Boundary terms in a cluster bound for the ionic Hubbard model on a branched chain with six sites per cell at n = 1

Spin-½ electrons move on an infinite one-dimensional lattice with sites A, B, C, D, E and F in each cell. Each cell's bonds, with the far end's cell offset in brackets, are of three types:
  α: A–C, B–C
  β: C–F, F–C(1)
  γ: D–F, E–F
Coordination numbers are 1 for A, B, D and E, and 4 for C and F.

  H = −Σ_bonds t T_ij + Σ_sites [(U/2) q_i² + ε q_i],

with T_ij = Σ_σ (c†_iσ c_jσ + h.c.) and q_i = n_i − 1. Here t = 1 and U = 12; ε = 1 on A, B and F; ε = −1 on C, D and E. There is n = 1 electron per site, and e is the ground-state energy per site.

Take the clusters I = C0 D0 F0 C1 and II = F0 A1 C1 F1, with sites numbered 1 to 4 in that order. Sites are named by position, so B1 is site B of cell 1. Which equalities between the means of equivalent operators raise their lower bound on e most, starting from equal weights?

Bounds are rounded outwards (lower ones down, upper ones up). Gaps and percentages come from the printed numbers.

Averaging a ground state over the lattice's symmetries keeps its energy and gives equivalent terms equal means. The equivalent sites are A ~ B and D ~ E. So if a cluster operator h has the same total coefficient, for each type of term, as one cell of H − μ Σ q_i, then 6e = ⟨h⟩, which is at least the lowest level λ of h over all sectors of particle number and Sᶻ. Each bound has its own best μ, and a cluster's means refer to a mixture of the lowest states of h with the right density. Cluster I has the bonds β 13 34, γ 23. Cluster II has the bonds α 23, β 13 34. Equal weights on all their symmetric copies give
  h on I = −0.5(T_13 + T_34) − 2 T_23 + 2(q_1² + q_3² + q_4²) + 12 q_2² − (1/3)(q_1 + q_4) − 2 q_2 + (1/3) q_3 − μ[(1/3)(q_1 + q_3 + q_4) + 2 q_2],
  h on II = −2 T_23 − 0.5(T_13 + T_34) + 12 q_2² + 2(q_1² + q_3² + q_4²) + 2 q_2 − (1/3) q_3 + (1/3)(q_1 + q_4) − μ[2 q_2 + (1/3)(q_1 + q_3 + q_4)],
and, adding the two λ, e ≥ −0.4051 at μ ≈ 0.00. The largest sector has 36 states. Some of the means that should agree are (uncertified)
  q_1² in I 0.017, q_3² in II 0.097;
  q_1 in I 0.004, q_3 in II 0.027;
  q_3² in I 0.097, q_1² in II 0.017;
  q_3 in I −0.027, q_1 in II −0.004.

Upper bounds come from trial states. Uncorrelated sites, filled at random so as to minimize just the on-site terms, have energy 0. A Hartree–Fock state (local spins up to 0.49, hardly any net spin) gives e ≤ −0.1684. Matrix-product states of bond dimension 16, 40 and 100 give e ≤ −0.2084, −0.2087 and −0.2088. A gap is the distance from a lower bound to −0.2088, relative to the energy 0.2088 gained over the uncorrelated sites.

If operators O₁ and O₂ are equivalent in the lattice, a multiple of O₁ − O₂ may be added to h, and the best one forces ⟨O₁⟩ = ⟨O₂⟩. Below, operators are averaged over the permutations generated by (1 4) in I, and by (1 4) in II. We write X_ij = Σ_σ (c†_iσ c_jσ + h.c.)(n_i,−σ − ½). For the five types of operator whose means disagree most, among simple ones on up to three orbitals, imposing just the most violated relation gives
  q_3² in II − q_1² in I, with mean 0.080: e ≥ −0.3804;
  q_3² in I − q_1² in II, with mean 0.080: e ≥ −0.3804;
  q_1 in II − q_3 in I, with mean 0.023: e ≥ −0.4029;
  q_3 in II − q_1 in I, with mean 0.023: e ≥ −0.4029;
  X_13 in II − X_31 in I, with mean 0.004: e ≥ −0.4051.
Each step below makes such trials and keeps the best, reoptimizing all coefficients. An arrow is a translation, and ~ another symmetry.
step | O₁ | O₂ | their sites | ⟨O₁⟩, ⟨O₂⟩ before | both after | lower bound | its rise as a share of the starting gap
1 | q_3² in II | q_1² in I | C1 → C0 | 0.097, 0.017 | 0.058 | −0.3804 | 13%
2 | q_3² in I | q_1² in II | F0 → F0 | 0.148, 0.006 | 0.066 | −0.3324 | 24%
3 | q_3 in I | q_1 in II | F0 → F0 | −0.015, −0.055 | −0.021 | −0.3269 | 2.8%
4 | q_1 in I | q_3 in II | C0 → C1 | 0.052, 0.017 | 0.019 | −0.3247 | 1.1%
5 | X_13 in II | X_31 in I | F0 C1 ~ F0 C0 | −0.014, −0.018 | −0.016 | −0.3247 | 0%
6 | X_31 in II | X_13 in I | C1 F0 ~ C0 F0 | 0.020, 0.013 | 0.015 | −0.3245 | 0.1%

At step 2 the largest mismatch, 0.398 between T_13 in I and T_13 in II, would have gained 0.0160, against 0.0480 for the one kept. Steps 5 and 6 bring in operators that h did not contain. Rounded to three decimals, the final certificate, at μ = 0, adds to h
  3.994(q_3² in II − q_1² in I) + 3.994(q_3² in I − q_1² in II) + 0.712(q_3 in I − q_1 in II) + 0.712(q_1 in I − q_3 in II) + 0.357(X_13 in II − X_31 in I) + 0.357(X_31 in II − X_13 in I).
With 0, 1, 2, … electrons the lowest levels are about 18.91, 4.49, −0.949, −0.973, −0.973, −0.973, −0.945, 6.07, 17.09 on I; 17.09, 6.07, −0.945, −0.973, −0.973, −0.973, −0.949, 4.49, 18.91 on II. The proved minima give e ≥ [−0.9735 − 0.9735]/6 = −0.3245.

Optimizing the weights of H's terms imposes 5 relations and gives −0.3247. Whole families, with S_i the spin at i, P_ij = c†_i↑ c†_i↓ c_j↓ c_j↑ + h.c. and Y_ij = Σ_σ (c†_iσ c_jσ + h.c.)(n_i,−σ − n_j,−σ)², add to that:
family | more relations | lower bound | share of that gap closed
+ X_ij | 2 | −0.3245 | 0.2%
+ the families on up to two orbitals together | 9 | −0.3245 | 0.2%
The single family's largest mismatch at the optimized weights is X_31 in II 0.018 against X_13 in I 0.014.
The families q_i q_j², q_i q_j, S_i·S_j, P_ij, Y_ij and q_i² q_j², with seven relations in all, gain next to nothing alone and have no row. The last row took 0.1 s from a warm start, and the six chosen relations reach 100% of its gain over their starting point.

The gap 0.1157 of the best bound splits among the terms of H by the difference of their uncertified means:
term | coefficient per site | mean in the bound | in the best trial state | part of the gap
q_i² on A and B | 2 | 0.04503 | 0.02019 | −0.0497
q_i on A and B | 1/3 | −0.01367 | −0.00594 | 0.0026
q_i² on D and E | 2 | 0.04504 | 0.02018 | −0.0497
q_i on D and E | −1/3 | 0.01367 | 0.00594 | 0.0026
T_ij on α bonds | −1/3 | 0.79744 | 0.45750 | 0.1133
T_ij on β bonds | −1/3 | 0.25495 | 0.30034 | −0.0151
T_ij on γ bonds | −1/3 | 0.79746 | 0.45749 | 0.1133
Four smaller terms, not listed, make up −0.0016.

Result: −0.3245 ≤ e ≤ −0.2088, a gap of 55%. The lower bound comes from step 6, as worked above. The best mean-field energy found, −0.1684, is too high by 0.0404 to 0.1561.